Both bounds from the moments of r₁₂: Ar¹⁶⁺

In the 3D continuum, two particles around a fixed centre have, in scaled units of 324 hartrees,
H = p₁²/2 + p₂²/2 − 1/r₁ − 1/r₂ + V, with V = 1/(18r₁₂).
Bound the lowest energy E.

Final and intermediate bounds are rounded outwards (lower ones down, upper ones up), with their terms rounded in the safe direction and Δ down. Gaps come from the printed bounds.

1. The bare state. Without V the ground state is φ = exp(−r₁ − r₂), at −1, and the next level is 3/8 higher. That alone gives E ≥ −1. Convolving the two clouds gives u = r₁₂ the density (u²/2 + u³ + 2u⁴/3)e^(−2u), so
⟨1/u⟩ = 5/8, ⟨u⟩ = 35/16, ⟨u²⟩ = 6, ⟨u³⟩ = 315/16, ⟨u⁴⟩ = 75, ⟨u⁵⟩ = 10395/32.

2. Lower bounds. For any f(u), write ⟨f⟩φ as fφ plus a part orthogonal to φ. A state's overlap with the first is limited by its ⟨V⟩, and with the second by its excitation energy, through Cauchy–Schwarz. So E ≥ −1 + Δ whenever 0 < Δ < 3/8 and ⟨f⟩²/Δ ≥ ⟨f²/V⟩ + Var f/(3/8 − Δ).
f = 1 is Bazley's choice: ⟨1/V⟩ ≤ 39.375 allows Δ = 0.02539, so E ≥ −0.97461.
f = 1 − 0.18u: f² = 1 − 0.36u + 0.0324u², ⟨f⟩ ≥ 0.60625, ⟨f²/V⟩ ≤ 11.977 and Var f ≤ 0.03937. As 0.60625²/0.03039 ≥ 11.977 + 0.03937/(3/8 − 0.03039), E ≥ −0.96961.
f = 1 − 0.36u + 0.037u²: f² = 1 − 0.72u + 0.2036u² − 0.02664u³ + 0.001369u⁴, ⟨f⟩ ≥ 0.4345, ⟨f²/V⟩ ≤ 5.8066 and Var f ≤ 0.03601. As 0.4345²/0.03193 ≥ 5.8066 + 0.03601/(3/8 − 0.03193), E ≥ −0.96807.

3. Upper bounds. The trial state g(u)φ lies ⟨g′² + Vg²⟩/⟨g²⟩ above −1.
g = 1: E ≤ −1 + 0.034723 ≤ −0.96527.
g = 1 + 0.02u: g² = 1 + 0.04u + 0.0004u² and g′² = 0.0004, so E ≤ −1 + (0.0004 + 0.036994)/1.0899 ≤ −0.96569.
A quadratic term would gain less than 0.00006 (uncertified).

4. A local energy, for comparison. With ρ² = r₁² + r₂², ψ = φ·e^(0.0157ρ) has Hψ/ψ = −1 − 0.0157²/2 + 0.0157(r₁ + r₂)/ρ − 0.03925/ρ + V. Since ρ ≤ r₁ + r₂ and r₁₂ ≤ √2·ρ, E ≥ −1 − 0.0157²/2 + 0.0157 ≥ −0.98443.

Result: −0.96807 ≤ E ≤ −0.96569. Relative to the trial energy's rise above step 1, 0.03431, the gaps are 26.0% (constant f), 11.4% (linear f), 6.9% (quadratic f) and 54.6% (local energy). A large basis gives −0.96576 (uncertified), 0.00231 above the lower bound and 0.00007 below the upper.